Building a superpotential for a rounded cone, one function at a time

In the continuum in three dimensions, H = −∇² + V(r) (ħ = 1, mass ½), with V(r) = 100√(1 + r²). Bound the lowest level E with ℓ = 3 and with ℓ = 6 by factorizing H. Errors are relative to the kinetic energy.

Bounds are rounded outwards (lower ones down, upper ones up). Errors come from the printed numbers, unless stated otherwise; those marked "under" are worst cases, rounded up.

For ℓ = 3 and any φ(r), let A = d/dr − 4/r + φ. On reduced radial functions H = A†A + L, where L = V + φ′ + 8φ/r − φ², so E ≥ inf L (Barta), as A†A ≥ 0. If the solution of Au = 0 has a finite norm and energy, it gives the upper bound ⟨L⟩. Maximizing inf L is a convex problem. Of 32 candidate terms, each step adds the one that does best and can be rounded and proved in interval arithmetic, with near ties going to the shorter formula. A few of the others, picked by rank, are compared with it, using unrounded and uncertified optima. The tables give each step's bounds, L at a few radii, and the time to round and prove the lower bound. Errors are measured from the middle of the node count's interval.

1. Alone, r/√(4 + r²) leaves an error of 1.1%. Using r/(4 + r²) instead would make it 4.1 times as large, and using r e^(−0.25r²) instead would make it 5.2 times as large. With φ = 13.2r/√(4 + r²), L = 100√(1 + r²) + 118.8/√(4 + r²) − 174.24r²/(4 + r²) − 13.2r²/(4 + r²)^(3/2) ≥ 158.32, tightest at r ≈ 0.84. Here u = r⁴ exp(−13.2√(4 + r²)).
2. Adding r e^(−0.25r²) removes 83% of the error. That gain would be 85% as large with r/(4 + r²), under 1% with e^(−r) and under 1% with a constant. With φ = 16r/√(4 + r²) − 1.49r e^(−0.25r²), L = 100√(1 + r²) + 144/√(4 + r²) − 256r²/(4 + r²) − 16r²/(4 + r²)^(3/2) − 13.41e^(−0.25r²) + 0.745r²e^(−0.25r²) + 47.68r²e^(−0.25r²)/√(4 + r²) − 2.2201r²e^(−0.5r²) ≥ 158.577, tightest at r ≈ 0.93. Here u = r⁴ exp(−16√(4 + r²) − 2.98e^(−0.25r²)).
3. Adding r/√(1 + r²) removes 99.6% of the error. That gain would be 99% as large with r/(1 + r²), 87% with e^(−0.5r) and 83% with 1/r. With φ = 16.637r/√(4 + r²) − 2.1991r e^(−0.25r²) + 0.39494r/√(1 + r²), φ′ = 66.548/(4 + r²)^(3/2) + 1.09955(r² − 2)e^(−0.25r²) + 0.39494/(1 + r²)^(3/2) and L ≥ 158.62904, tightest at r ≈ 0, 0.81 and 1.2.

A validated node count gives 158.6292735 < E < 158.6292736, with a kinetic energy near 27.3.
step | lower | error | upper | error | L(0.4) | L(0.62) | L(0.83) | L(1) | L(1.1) | time
1 | 158.32 | 1.1% | 158.641 | 0.043% | 159.00 | 158.57 | 158.33 | 158.52 | 158.90 | 10 ms
2 | 158.577 | 0.19% | 158.62956 | 0.0010% | 158.653 | 158.643 | 158.590 | 158.585 | 158.633 | 30 ms
3 | 158.62904 | 0.00086% | 158.62927362 | under 5×10⁻⁷% | 158.62935 | 158.62927 | 158.62905 | 158.62926 | 158.62928 | 80 ms

Refitting without one term multiplies the final unrounded error by 5500 (r/√(4 + r²)), 680 (r e^(−0.25r²)) and 220 (r/√(1 + r²)).

For ℓ = 6, L = V + φ′ + 14φ/r − φ².

1. Alone, r e^(−0.2r) leaves an error of 1.2%. Using r/√(4 + r²) instead would make it 1.2 times as large, and using r/(4 + r²) instead would make it 4.0 times as large. With φ = 7.2r e^(−0.2r), L = 100√(1 + r²) + 108e^(−0.2r) − 1.44r e^(−0.2r) − 51.84r²e^(−0.4r) ≥ 193.6, tightest at r ≈ 1.2.
2. Adding r/√(25 + r²) removes 98% of the error. That gain would be 99% as large with r e^(−0.5r). With φ = 3.8r e^(−0.2r) + 13.773r/√(25 + r²), L = 100√(1 + r²) + 57e^(−0.2r) − 0.76r e^(−0.2r) + 206.595/√(25 + r²) − 14.44r²e^(−0.4r) − 104.6748r²e^(−0.2r)/√(25 + r²) − 189.695529r²/(25 + r²) − 13.773r²/(25 + r²)^(3/2) ≥ 194.0968, tightest at r ≈ 1.0 and 1.4. Here u = r⁷ exp(−13.773√(25 + r²) + 95e^(−0.2r) + 19r e^(−0.2r)).
3. Adding r e^(−4r²) removes 68% of the error. That gain would be 42% as large with r/(4 + r²). With φ = 3.816r e^(−0.2r) + 13.7035r/√(25 + r²) − 0.128r e^(−4r²), φ′ = 0.7632(5 − r)e^(−0.2r) + 342.5875/(25 + r²)^(3/2) + 0.128(8r² − 1)e^(−4r²) and L ≥ 194.1035, tightest at r ≈ 0.93 and 1.3.

A validated node count gives 194.1066962 < E < 194.1066963, with a kinetic energy near 42.5.
step | lower | error | upper | error | L(0.6) | L(0.91) | L(1.1) | L(1.4) | L(2) | time
1 | 193.6 | 1.2% | u ∉ L² | – | 196.96 | 194.31 | 193.66 | 194.11 | 200.90 | 10 ms
2 | 194.0968 | 0.023% | 194.106716 | 0.000046% | 194.336 | 194.1010 | 194.0988 | 194.0972 | 194.571 | 30 ms
3 | 194.1035 | 0.0075% | 194.106707 | 0.000025% | 194.1042 | 194.1036 | 194.1045 | 194.1045 | 194.625 | 90 ms

At step 3 the dual optimum (uncertified), the lowest-energy distribution that these terms can't rule out, puts probabilities 0.03, 0.46 and 0.51 at r ≈ 0.625, 0.930 and 1.34. Its ⟨r⟩ ≈ 1.13 and ⟨V⟩ ≈ 152 compare with the true 1.13 and 152.

These factorizations alone put the excitation energy between 35.4742 and 35.4777.